A particle in a polyiamond of 19 triangles

·· ▲A ▼B ▲C ·· ·· ··
▲D ▼E ▲F ▼G ▲H ▼I ··
▼J ▲K ▼L ▲M ▼N ▲O ▼P
·· ▼Q ▲R ▼S ·· ·· ··

These equilateral triangles of side 1 are joined along their common edges. Bound the lowest eigenvalue λ₁ of the continuum −∇² with hard walls. Where is the particle?

Bounds are rounded outwards (lower ones down, upper ones up), and the tabulated levels μ are rounded down. Gaps come from the printed bounds.

The area is 19√3/4, so Faber–Krahn gives λ₁ ≥ 2.208. Along the three lattice directions, chord lengths ℓ are at most (4, 3, 3) in J, K, L, M and N; (3, 3, 3) in D, E, F, G and H; (3, 3, 2) in A, B, C, Q, R and S. Each chord costs at least π²/ℓ², |∇ψ|² is 2/3 of the three squared derivatives' sum, and no triangle, listed or not, has a smaller Σ1/ℓ² than the first, so λ₁ ≥ (2π²/3)(1/16 + 1/9 + 1/9) ≥ 1.873.

Crouzeix–Raviart functions are linear on each triangle and match only at edge midpoints. Their lowest level μ obeys μu = 16u − 4s, where s sums u over the other edges of an edge's two triangles. By Collatz–Wielandt, the largest s/u for any positive u on the 22 inner edges bounds μ from below:

edge | u | s | s/u ≤
AB | 18 | 39 + 21 = 60 | 3.334
AE | 39 | 18 + 41 + 75 = 134 | 3.436
BC | 21 | 18 + 52 = 70 | 3.334
CG | 52 | 21 + 85 + 71 = 177 | 3.404
DE | 41 | 39 + 24 + 75 = 138 | 3.366
DJ | 24 | 41 + 41 = 82 | 3.417
EF | 75 | 39 + 41 + 85 + 93 = 258 | 3.440
FG | 85 | 52 + 75 + 93 + 71 = 291 | 3.424
FL | 93 | 75 + 85 + 75 + 85 = 320 | 3.441
GH | 71 | 52 + 85 + 40 + 66 = 243 | 3.423
HI | 40 | 71 + 66 = 137 | 3.425
HN | 66 | 71 + 40 + 72 + 44 = 227 | 3.440
JK | 41 | 24 + 75 + 39 = 138 | 3.366
KL | 75 | 93 + 41 + 39 + 85 = 258 | 3.440
KQ | 39 | 41 + 75 + 18 = 134 | 3.436
LM | 85 | 93 + 75 + 72 + 52 = 292 | 3.436
MN | 72 | 66 + 85 + 52 + 44 = 247 | 3.431
MS | 52 | 85 + 72 + 21 = 178 | 3.424
NO | 44 | 66 + 72 + 13 = 151 | 3.432
OP | 13 | 44 | 3.385
QR | 18 | 39 + 21 = 60 | 3.334
RS | 21 | 52 + 18 = 70 | 3.334

So μ ≥ 16 − 4×320/93 = 208/93, from FL. Liu's bound 1/λ₁ ≤ 1/μ + (0.1893h)² allows for what such functions miss on triangles of side h. With h = 1 it gives λ₁ ≥ 2.070. From above, take a continuous piecewise linear ψ with these values on the lattice with h = 1/2, where dots lie on the wall:

         ·   ·   ·
       ·   5   5   ·
     ·   8  12   9   ·   ·   ·
   ·   9  16  16  11   4   ·
 ·   7  15  19  16   9   ·   ·   ·
   ·   9  16  16  11   4   1   ·
     ·   8  12   9   ·   ·   ·
       ·   5   5   ·
         ·   ·   ·

With Σψ² = 3111 and Σψψ′ = 7830 over neighbouring pairs, λ₁ ≤ 32(9333 − 7830)/(9333 + 7830) ≤ 2.803. On finer meshes, the same two methods give:

h | edges | μ | lower | upper | gap/upper | time
1/2 | 101 | 2.5061 | 2.451 | 2.795 | 12% | 10 ms
1/4 | 430 | 2.577 | 2.562 | 2.671 | 4.1% | 30 ms
1/8 | 1772 | 2.601 | 2.597 | 2.633 | 1.4% | 60 ms
1/16 | 7192 | 2.609 | 2.608 | 2.621 | 0.50% | 0.5 s (also bounding λ₂ to λ₅)

Given λ₂ ≥ 6.11 from the last mesh, Lehmann–Goerisch with 1677 quartic functions narrows this to 2.614848 ≤ λ₁ ≤ 2.614885.

From the largest down, the probabilities in the best trial state, and in brackets those of the Crouzeix–Raviart eigenvector at h = 1 (both uncertified), are L 18.4% (16.4%), F 18.4% (16.2%), M 10.3% (11.5%), G 10.2% (11.2%), K 8.0% (6.6%), E 8.0% (6.5%), N 5.6% (8.8%), H 5.5% (8.3%), J 2.5% (1.6%), D 2.5% (1.6%), S 2.0% (2.3%), C 2.0% (2.3%) and the other seven together 6.6% (6.7%).